A ladder of bounds on the lowest ¹A₁, ³A₁ and ³T₂ levels of HeH₄⁴⁺ (centred tetrahedron, R = 3 bohr)

Two electrons move in the continuum around fixed nuclei: H(1), H(2), H(3) and H(4) form a regular tetrahedron, at a distance R from He at its centre, where R = 3. In atomic units Ĥ = h₁ + h₂ + 1/r₁₂, with h = −∇²/2 − 2/r_He − 1/r_H(1) − 1/r_H(2) − 1/r_H(3) − 1/r_H(4). Energies omit the nuclear repulsion, 4·2/3 + 6·1/4.899 ≈ 3.891. The point group is Td, with He at (0, 0, 0) and H(1) at (1.73, 1.73, 1.73) and the others placed by symmetry. In each of the sectors ¹A₁ (totally symmetric), ³A₁ and ³T₂ (transforming like z), the levels are E₀ ≤ E₁ ≤ …, with each multiplet counted once. Enclose E₀.

Bounds are rounded outwards (lower ones and ρ down, upper ones up). Percentage gaps come from the printed numbers.

The simplest bound unites the centres. With the hydrogen-like g_A = −∇²/2 − 6/r_A, h = (1/3)g_He + (1/6)g_H(1) + (1/6)g_H(2) + (1/6)g_H(3) + (1/6)g_H(4), so dropping the repulsion and filling each g's shells gives at least −36 for singlets (1s²) and −22.5 for triplets (1s 2s). The states of h below −0.92 are counted by the eigenvalues above 1 of its Birman–Schwinger kernel. Expanding that in 1925 Sturmians, with a bound on the rest, shows that eigenvalue number 22 is at most 0.966, so there are only 21: 4×a₁ + 4×t₂ + e + t₁. Gaussian orbitals |i⟩ approximate those, and t₂ + 2×a₁ more, marked °, allow for correlation. Bounds on their residuals prove h ≥ Σ eᵢ|i⟩⟨i| − 0.92(1 − P), where P projects on all 26. These are the main ones used below, with their radius about the centre of charge, their mean inverse distance from each kind of centre (which shows where they sit) and their e:

orbital | √⟨r²⟩ | ⟨1/r_He⟩ | ⟨1/r_H(1)⟩ | e
1a₁ | 0.868 | 2.00 | 0.33 | −3.335
1t₂ | 2.57 | 0.49 | 0.39 | −1.882
2a₁ | 2.79 | 0.54 | 0.40 | −1.862
2t₂ | 2.86 | 0.47 | 0.37 | −1.484
3a₁ | 3.2 | 0.50 | 0.38 | −1.250
3t₂ | 3.7 | 0.39 | 0.27 | −1.154
4a₁ | 4.5 | 0.32 | 0.25 | −1.049
4t₂ | 4.0 | 0.29 | 0.26 | −0.955
5a₁° | 3.4 | 0.99 | 0.44 | −0.558

¹A₁ has 6·7/2 (a₁⊗a₁) + 5·6/2 (t₂⊗t₂) + 1·2/2 (e⊗e) + 1·2/2 (t₁⊗t₁) = 38 configurations. ³A₁ has 6·5/2 (a₁⊗a₁) + 5·4/2 (t₂⊗t₂) = 25 configurations. ³T₂ has 6·5 (a₁⊗t₂) + 5·4/2 (t₂⊗t₂) + 5·1 (t₂⊗e) + 5·1 (t₂⊗t₁) + 1·1 (e⊗t₁) = 51 configurations. Without repulsion a configuration has its bare energy, the sum of its e. A state with an electron outside P is only known to lie above −3.335 − 0.92 = −4.255, a ceiling on every bound from these orbitals. Bazley's projection restores part of the repulsion: by Cauchy–Schwarz, 1/r₁₂ is at least the operator that is (Q r₁₂ Q)⁻¹ on a set Q of configurations and 0 elsewhere, so that replacement lowers every level.

Alone in Q, a configuration is lifted by 1/⟨r₁₂⟩, which is less than its true ⟨1/r₁₂⟩, while the others stay at their bare energies. The lowest few are:

sector | configuration | bare | ⟨r₁₂⟩ | bare + 1/⟨r₁₂⟩ | ⟨1/r₁₂⟩
¹A₁ | (1a₁)² | −3.335 − 3.335 = −6.670 | 1.095 | −5.76 | 1.25
¹A₁ | 1a₁ 2a₁ | −3.335 − 1.862 = −5.197 | 2.730 | −4.83 | 0.505
¹A₁ | 1a₁ 3a₁ | −3.335 − 1.250 = −4.585 | 3.083 | −4.26 | 0.457
¹A₁ | 1a₁ 4a₁ | −3.335 − 1.049 = −4.384 | 4.319 | −4.15 | 0.299
³A₁ | 1a₁ 2a₁ | −3.335 − 1.862 = −5.197 | 2.782 | −4.84 | 0.406
³A₁ | 1a₁ 3a₁ | −3.335 − 1.250 = −4.585 | 3.111 | −4.26 | 0.383
³A₁ | 1a₁ 4a₁ | −3.335 − 1.049 = −4.384 | 4.328 | −4.15 | 0.273
³A₁ | 1a₁ 5a₁° | −3.335 − 0.558 = −3.893 | 3.092 | −3.57 | 0.481
³T₂ | 1a₁ 1t₂ | −3.335 − 1.882 = −5.217 | 2.602 | −4.83 | 0.448
³T₂ | 1a₁ 2t₂ | −3.335 − 1.484 = −4.819 | 2.814 | −4.46 | 0.426
³T₂ | 1a₁ 3t₂ | −3.335 − 1.154 = −4.489 | 3.538 | −4.21 | 0.359
³T₂ | 1a₁ 4t₂ | −3.335 − 0.955 = −4.290 | 3.929 | −4.04 | 0.286

With Q made of all configurations of the lowest orbitals (20 s in all), each sector's first two levels are bounded as follows:

orbitals | size of Q in ¹A₁ | E₀ ≥ | E₁ ≥ | size of Q in ³A₁ | E₀ ≥ | E₁ ≥ | size of Q in ³T₂ | E₀ ≥ | E₁ ≥
1 | 1 | −5.758 | −5.197 | 0 | −5.197 | −4.585 | 0 | −5.217 | −4.819
4 | 2 | −5.755 | −5.197 | 0 | −5.197 | −4.585 | 1 | −4.833 | −4.819
5 | 4 | −5.734 | −4.797 | 1 | −4.838 | −4.585 | 2 | −4.831 | −4.819
8 | 6 | −5.730 | −4.797 | 2 | −4.837 | −4.585 | 5 | −4.828 | −4.489
11 | 10 | −5.717 | −4.787 | 4 | −4.832 | −4.384 | 9 | −4.827 | −4.489
21 | 22 | −5.709 | −4.778 | 12 | −4.825 | ceiling | 31 | −4.818 | −4.437
24 | 27 | −5.699 | −4.776 | 16 | −4.823 | ceiling | 41 | −4.817 | −4.429
26 | 38 | −5.664 | −4.757 | 25 | −4.818 | ceiling | 51 | −4.816 | −4.428

For a normalized ψ of K symmetrized correlated Gaussians, λ = ⟨Ĥ⟩ is an upper bound and r = (Ĥ − λ)ψ is the residual. If λ < ρ ≤ E₁, then (Ĥ − E₀)(Ĥ − ρ) ≥ 0, which gives Temple's E₀ ≥ λ − ‖r‖²/(ρ − λ). Even with half its kinetic energy, h is certified to stay above −6.7. So with T the electrons' kinetic energy and any s > 0, Ĥ + c ≥ (T + s)/2 for c = 13.4 + s/2. Dividing the product by Ĥ + c discounts the residual's short wavelengths, and gives the weighted bound E₀ ≥ λ − μ(ρ + c)/(ρ − λ) for a certified μ ≥ 2⟨r|(T + s)⁻¹|r⟩. Both norms are rounded up far enough to cover the rounding of λ.

¹A₁ has ρ = −4.757, s = 5 and c = 15.9:

K | λ | ‖r‖² | μ | Temple's bound | weighted bound | seconds
1 | −5.238 | 7.19 | 0.458 | −20.2 | −15.849 | 0.1
2 | −5.483 | 6.47 | 0.153 | −14.40 | −7.832 | 0.2
4 | −5.550 | 4.32 | 0.0456 | −11.00 | −6.191 | 0.5
8 | −5.569 | 2.40 | 0.00828 | −8.53 | −5.683 | 1.1
16 | −5.5736 | 1.15 | 0.00145 | −6.99 | −5.5934 | 3.2
32 | −5.57426 | 0.494 | 0.000138 | −6.179 | −5.57615 | 11
64 | −5.574322 | 0.158 | 1.01×10⁻⁵ | −5.768 | −5.574460 | 41

In the last row ρ − λ = 0.817322, so the weighted bound subtracts 1.01×10⁻⁵·11.143/0.817322 ≤ 0.000138.

³A₁ has ρ = −4.255, s = 5 and c = 15.9:

K | λ | ‖r‖² | μ | Temple's bound | weighted bound | seconds
1 | −4.459 | 5.45 | 0.419 | −31.2 | −28.377 | 0.08
2 | −4.700 | 5.14 | 0.140 | −16.3 | −8.364 | 0.2
4 | −4.782 | 3.62 | 0.0431 | −11.66 | −5.735 | 0.4
8 | −4.804 | 2.46 | 0.0126 | −9.29 | −5.072 | 1
16 | −4.8099 | 1.04 | 0.00181 | −6.69 | −4.8479 | 3.1
32 | −4.81073 | 0.372 | 0.000194 | −5.481 | −4.81480 | 11
64 | −4.810825 | 0.163 | 1.58×10⁻⁵ | −5.105 | −4.811157 | 41

In the last row ρ − λ = 0.555825, so the weighted bound subtracts 1.58×10⁻⁵·11.645/0.555825 ≤ 0.000332.

³T₂ has ρ = −4.428, s = 5 and c = 15.9:

K | λ | ‖r‖² | μ | Temple's bound | weighted bound | seconds
2 | −4.682 | 4.73 | 0.146 | −23.4 | −11.277 | 0.1
4 | −4.769 | 3.44 | 0.0500 | −14.9 | −6.452 | 0.2
8 | −4.796 | 2.32 | 0.0155 | −11.11 | −5.280 | 0.5
16 | −4.8041 | 1.25 | 0.00315 | −8.13 | −4.9002 | 1.4
32 | −4.8056 | 0.459 | 0.000387 | −6.03 | −4.8174 | 4.1
64 | −4.80578 | 0.204 | 3.77×10⁻⁵ | −5.346 | −4.80693 | 15
128 | −4.805800 | 0.0828 | 4.66×10⁻⁶ | −5.025 | −4.805942 | 59

In the last row ρ − λ = 0.377800, so the weighted bound subtracts 4.66×10⁻⁶·11.472/0.377800 ≤ 0.000142.

Here are the lower bounds together. In brackets is each one's gap to the best upper bound, relative to the ionization energy (the ion's ground energy, from a separate trial function, less this level's upper bound: −3.334 + 5.574 = 2.240 for ¹A₁, −3.334 + 4.810 = 1.476 for ³A₁, −3.334 + 4.805 = 1.471 for ³T₂).

method | ¹A₁ | ³A₁ | ³T₂
united centres | −36 (1358%) | −22.5 (1198%) | −22.5 (1203%)
bare | −6.670 (49%) | −5.197 (26%) | −5.217 (28%)
Bazley, one configuration | −5.758 (8.2%) | −4.838 (1.8%) | −4.833 (1.8%)
Bazley, 26 orbitals | −5.664 (4.0%) | −4.818 (0.49%) | −4.816 (0.69%)
Temple | −5.768 (8.6%) | −5.105 (20%) | −5.025 (15%)
weighted | −5.574460 (0.0062%) | −4.811157 (0.022%) | −4.805942 (0.0097%)
E₀ ∈ | [−5.574460, −5.574322] | [−4.811157, −4.810825] | [−4.805942, −4.805800]

³A₁ − ¹A₁ is in [0.763165, 0.763635], and the first row whose bound on ³A₁ proves that order is "bare". ³T₂ − ¹A₁ is in [0.768380, 0.768660], and the first row whose bound on ³T₂ proves that order is "bare". Adding at least 3.891 for the centres puts ¹A₁ above −1.684, at least 1.163 above separated ground-state He + H⁺ + H⁺ + H⁺ + H⁺ (at most −(2 − 5/16)² ≤ −2.847, by a screened 1s² trial function). Adding at least 3.891 for the centres puts ³A₁ above −0.921, at least 1.579 above separated ground-state He⁺ + H + H⁺ + H⁺ + H⁺ (−2 − 1/2 = −2.5). The lowest triplet is ³A₁, as the same methods give ³T₂ ≥ −4.805942, ³E ≥ −4.286 and at least −4.255 in every other sector. The last trial functions have these means, which are not bounds (Σ runs over the electrons, and equivalent centres are averaged):

state | kinetic energy | r₁₂ | 1/r₁₂ | Σ1/r_He | Σ1/r_H(1)
¹A₁ | 2.893 | 1.43 | 0.940 | 3.364 | 0.670
³A₁ | 2.677 | 3.04 | 0.365 | 2.454 | 0.736
³T₂ | 2.552 | 2.98 | 0.378 | 2.376 | 0.746